A sum of squares for the transverse-field Ising model on a triangle with a tail

Each site has a spin ½ with Pauli matrices X, Y, Z, and a string is a product of these. Enclose the lowest eigenvalue E₀ of
  (a) H = −2Z₁Z₂ − Z₁Z₃ − 2Z₂Z₃ − 2Z₃Z₄ − 2X₁ − X₂ − 2X₃ − X₄
  (b) H = 2Z₁Z₂ + Z₁Z₃ + Z₂Z₃ + 4Z₃Z₄ − 2X₁ − 2X₂ − 2X₃ − 2X₄

Bounds are rounded outwards (lower ones down, upper ones up). Unless stated otherwise, percentages come from the rounded numbers as printed.

(a) Giving each term its own lowest eigenvalue, E₀ ≥ −13. The aim is to write the energy as a constant plus squares A†A, whose means cannot be negative. In A†A, two strings with real coefficients leave a cross term only if they commute, and a relative factor i reverses that. Take
  A₁ = 10 − 6Z₁Z₂ − 2Z₁Z₃ − 6X₁ + iZ₁Y₂
    A₁†A₁ = 177 − 120Z₁Z₂ − 40Z₁Z₃ − 120X₁ + 24Z₂Z₃ − 12X₂ − 12Y₁Y₂
  A₂ = 10 − 9Z₃Z₄ − 6X₄ + 3iZ₁Y₂ − 2iY₁Z₃ − 6iY₂Z₃ + 4iZ₂Y₃
    A₂†A₂ = 282 − 180Z₃Z₄ − 120X₄ − 72Z₂X₃Z₄ − 36Z₁Z₃ + 24Y₁Y₂ − 48X₂X₃
  A₃ = 8 − 6Z₂Z₃ − 2X₂ − 5X₃ − 2iY₃Z₄
    A₃†A₃ = 133 − 96Z₂Z₃ − 32X₂ − 80X₃ + 24Z₂X₃Z₄ + 20X₂X₃ − 20Z₃Z₄
Let W = 2A₁†A₁ + A₂†A₂ + 3A₃†A₃, and compare it with the energy term by term:
operator | coefficient in W | in 120H
Z₁Z₂ | 2·(−120) = −240 | −240
Z₁Z₃ | 2·(−40) − 36 = −116 | −120
Z₂Z₃ | 2·24 + 3·(−96) = −240 | −240
Z₃Z₄ | −180 + 3·(−20) = −240 | −240
X₁ | 2·(−120) = −240 | −240
X₂ | 2·(−12) + 3·(−32) = −120 | −120
X₃ | 3·(−80) = −240 | −240
X₄ | −120 | −120
Y₁Y₂ | 2·(−12) + 24 = 0 | 0
Z₂X₃Z₄ | −72 + 3·24 = 0 | 0
X₂X₃ | −48 + 3·20 = 12 | 0
1 | 2·177 + 282 + 3·133 = 1035 | 0
So 120H = W − 1035 − 4Z₁Z₃ − 12X₂X₃. As ⟨W⟩ ≥ 0 and no string's mean exceeds 1 in size, E₀ ≥ (−1035 − 4 − 12)/120 = −1051/120 ≥ −8.7584.

For an upper bound, start from the state with X₁ = X₂ = X₃ = X₄ = 1. With c = cos θ and s = sin θ, U = exp(iθG/2) has U†PU = cP + i·sPG if P anticommutes with G. Apply U in turn for
  G = Z₁Y₂, c₁ = 4/5, s₁ = 3/5
  G = Z₂Y₃, c₂ = 21/29, s₂ = 20/29
  G = Z₃Y₄, c₃ = 4/5, s₃ = 3/5
  G = Y₁Z₃, c₄ = 24/25, s₄ = 7/25
Only products of the fixed strings have nonzero means in the starting state, so ⟨Z₁Z₂⟩ = s₁c₄ + c₁s₂s₄ = 2648/3625, ⟨Z₁Z₃⟩ = s₁s₂c₄ + c₁s₄ = 2252/3625, ⟨Z₂Z₃⟩ = s₂ = 20/29, ⟨Z₃Z₄⟩ = s₃ = 3/5, ⟨X₁⟩ = c₁c₄ − s₁s₂s₄ = 2364/3625, ⟨X₂⟩ = c₁c₂ = 84/145, ⟨X₃⟩ = c₂c₃c₄ = 2016/3625, ⟨X₄⟩ = c₃ = 4/5. This gives ⟨H⟩ = −2·(2648/3625) − 2252/3625 − 2·(20/29) − 2·(3/5) − 2·(2364/3625) − 84/145 − 2·(2016/3625) − 4/5 ≤ −8.4573.

Hence −8.7584 ≤ E₀ ≤ −8.4573, a gap of 3.6% of the trial energy's depth below the spectrum's mean (at 0). Numerically (uncertified) E₀ ≈ −8.6284, so the upper bound has 57% of the slack. Of the unrounded lower bound's slack in the ground state, in shares rounded to add up, the squares in turn hold 10%, 25%, 15%, and the leftover terms 50%.

(b) Term by term, E₀ ≥ −16. H is unchanged by the site permutation (1 2). Average the ground state over the group that this generates, and write ≃ between operators that then have equal means. Then H ≃ 2Z₁Z₂ + 2Z₁Z₃ + 4Z₃Z₄ − 4X₁ − 2X₃ − 2X₄. Take
  A₁ = 6 + 3Z₁Z₂ + 2Z₂Z₃ − 6X₂
    A₁² = 85 + 36Z₁Z₂ + 24Z₂Z₃ − 72X₂ + 12Z₁Z₃ ≃ 85 + 36Z₁Z₂ + 36Z₁Z₃ − 72X₁
  A₂ = 3 + 2Z₃Z₄ − X₃ − X₄
    A₂² = 15 + 12Z₃Z₄ − 6X₃ − 6X₄ + 2X₃X₄
Let W = A₁² + 6A₂²:
operator | in W | in 18H
Z₁Z₂ | 36 | 36
Z₁Z₃ | 36 | 36
Z₃Z₄ | 6·12 = 72 | 72
X₁ | −72 | −72
X₃ | 6·(−6) = −36 | −36
X₄ | 6·(−6) = −36 | −36
X₃X₄ | 6·2 = 12 | 0
1 | 85 + 6·15 = 175 | 0
So 18H ≃ W − 175 − 12X₃X₄. Thus E₀ ≥ (−175 − 12)/18 = −187/18 ≥ −10.3889.

For an upper bound, take these blocks side by side (unnormalized, with Z = 1 on ↑):
  2|↑↑⟩ + 3|↑↓⟩ + 3|↓↑⟩ + 2|↓↓⟩ on sites 1 and 2, with ⟨X₁⟩ = ⟨X₂⟩ = 12/13, ⟨Z₁⟩ = ⟨Z₂⟩ = 0, ⟨Z₁Z₂⟩ = −5/13
  2|↑↑⟩ + 5|↑↓⟩ + 5|↓↑⟩ + 2|↓↓⟩ on sites 3 and 4, with ⟨X₃⟩ = ⟨X₄⟩ = 20/29, ⟨Z₃⟩ = 0, ⟨Z₃Z₄⟩ = −21/29
A term's mean is the product of its parts' means in the blocks. This gives ⟨H⟩ = 2·(−5/13) + 4·(−21/29) − 2·(12/13) − 2·(12/13) − 2·(20/29) − 2·(20/29) = −3814/377 ≤ −10.1167.

Hence −10.3889 ≤ E₀ ≤ −10.1167, a gap of 2.7% of the trial energy's depth below the spectrum's mean (at 0). Numerically E₀ ≈ −10.2580, so the upper bound has 52% of the slack. The squares hold 69%, 15%, and the leftover terms 16%.